Exact dimer ground states of a spin-(1, 1, ½, ½, ½) chain with two dimers and a lone spin per cell

Each cell n ∈ ℤ has spins aₙ, bₙ, cₙ, dₙ and fₙ of lengths 1, 1, ½, ½ and ½ (ħ = 1), in that order. With Tₙ = aₙ + bₙ and Uₙ = cₙ + dₙ,

H = D + λV, D = Σₙ [0.5 Tₙ² + 0.5 Uₙ²], V = Σₙ [dₙ·Tₙ₊₁ + dₙ·Tₙ + bₙ·Uₙ − fₙ·Uₙ].

Singlets on these dimers have energy 0. Bracket the range −λ₋ ≤ λ ≤ λ₊ in which no state is lower.

Bounds are rounded outwards (lower ones down, upper ones up), but values after ≈ are rounded to the nearest. Percentages come from the printed bounds.

If C is a spin, or a sum of spins, outside a dimer of total spin T, and has length at most ℓ, then −r T²/2 ≤ C·T ≤ ℓ T²/2, with r = 1 for ℓ = ½ and ℓ + 1 otherwise, the triplet being the worst case. H ≥ 0 as long as each dimer's term in D pays for its terms in λV.

For λ > 0, the terms of V, grouped by dimer, obey (dₙ₋₁ + dₙ)·Tₙ ≥ −2 Tₙ²/2 and bₙ·Uₙ − fₙ·Uₙ ≥ −(2 + 1/2) Uₙ²/2, so λ₊ ≥ 2/5. H is also the sum of the translates of

0.32 T₁² + 0.18 T₂² + 0.5 U₁² + λ[d₁·T₂ + d₁·T₁ + b₁·U₁ − f₁·U₁],

which on a₁…b₂ first turns negative at |λ| = 0.5524 for total spin ½, 0.5541 for 3/2, 0.6723 for 5/2 and 0.8404 for 7/2 (and no sooner for any other), so λ₊ ≥ 0.552.

Any state with ⟨λV⟩ < 0 wins once |λ| > ⟨D⟩/|⟨V⟩|. Trial states that gained little or nothing are left out. As a product state that repeats every two cells, couple a₁ + d₁ (spin 3/2) with b₁ to total spin ½, pointing up, so that ⟨a₁·b₁⟩ = −5/3, ⟨b₁·d₁⟩ = −5/6, ⟨aᶻ₁⟩ = 5/9, ⟨dᶻ₁⟩ = 5/18 and ⟨bᶻ₁⟩ = −1/3; likewise a₂ + d₂ with b₂, pointing down; point c₁, f₁ up and c₂, f₂ down. Per cell this has ⟨D⟩ = 11/9 and ⟨V⟩ = −289/162, so λ₊ ≤ 198/289 ≈ 0.6851. The best state of a finite run, with singlets and unpolarized lone spins elsewhere, gives λ₊ ≤ 0.6522 on a₁…f₁ (total spin 3/2), 0.6109 on c₁…f₂ (2) and 0.5876 on a₁…f₂ (2). Matrix-product states of bond dimension χ give λ₊ ≤ 1.3021/2.2332 ≤ 0.5831 (χ = 8) and 1.1558/2.0020 ≤ 0.5774 (χ = 16). The shares printed above for a₁…b₂ are rounded, so its optimized bound below is higher. Sharing each term among its copies in a cluster, equally or optimally, gives these lower bounds on λ₊:

best cluster tried of each length | equal shares | optimized | short of 0.5774 by | time
a₁…b₂ | 0.507 | 0.553 | 4.2% | 0.08 s
a₁…c₂ | 0.507 | 0.553 | 4.2% | 0.1 s
a₁…d₂ | 0.492 | 0.5599 | 3.0% | 0.6 s
a₁…f₂ | 0.496 | 0.562 | 2.7% | 4 s

So 0.562 ≤ λ₊ ≤ 0.5774. The lower bound comes from the row a₁…f₂, and the upper from the state with χ = 16, by separate certificates that are not printed.

For λ < 0, the terms of −V, grouped by dimer, obey −(dₙ₋₁ + dₙ)·Tₙ ≥ −Tₙ²/2 and fₙ·Uₙ − bₙ·Uₙ ≥ −(1 + 1) Uₙ²/2, so λ₋ ≥ 1/2. H is also the sum of the translates of

0.5 T₂² + 0.5 U₂² + λ[d₁·T₂ + d₂·T₂ + b₂·U₂ − f₂·U₂],

which on d₁…f₂ first turns negative at |λ| = 0.6567 for total spin ½, 0.6567 for 3/2, 0.7725 for 5/2 and 1.0454 for 7/2 (and no sooner for any other), so λ₋ ≥ 0.656.

As a product state that repeats every two cells, couple b₁ + c₁ (spin 3/2) with a₁ to total spin ½, pointing up, so that ⟨a₁·b₁⟩ = −5/3, ⟨a₁·c₁⟩ = −5/6, ⟨bᶻ₁⟩ = 5/9, ⟨cᶻ₁⟩ = 5/18 and ⟨aᶻ₁⟩ = −1/3; couple d₁ with f₁ to a singlet, so that ⟨d₁·f₁⟩ = −3/4; couple a₂ with b₂ to a singlet, so that ⟨a₂·b₂⟩ = −2; couple d₂ + f₂ (spin 1) with c₂ to total spin ½, pointing up, so that, for example, ⟨c₂·d₂⟩ = −1/2, ⟨dᶻ₂⟩ = 1/3 and ⟨cᶻ₂⟩ = −1/6. Per cell this has ⟨D⟩ = 2/3 and ⟨V⟩ = 85/108, so λ₋ ≤ 72/85 ≈ 0.8471. Finite runs give λ₋ ≤ 0.6868 on a₁…f₁ (total spin ½), 0.6743 on c₁…f₂ (0) and 0.6669 on a₁…f₂ (0). Matrix-product states give λ₋ ≤ 1.0595/1.6047 ≤ 0.6603 (χ = 8) and 1.0246/1.5538 ≤ 0.6595 (χ = 16). Clusters give these lower bounds on λ₋:

best cluster tried of each length | equal shares | optimized | short of 0.6595 by | time
d₁…f₂ | 0.6567 | 0.6567 | 0.42% | 0.04 s
d₁…a₃ | 0.6567 | 0.6567 | 0.42% | 0.07 s
d₁…b₃ | 0.588 | 0.6567 | 0.42% | 0.7 s
a₁…f₂ | 0.632 | 0.6572 | 0.35% | 3 s

So 0.6572 ≤ λ₋ ≤ 0.6595. The lower bound comes from the row a₁…f₂, and the upper from the state with χ = 16, by separate certificates that are not printed.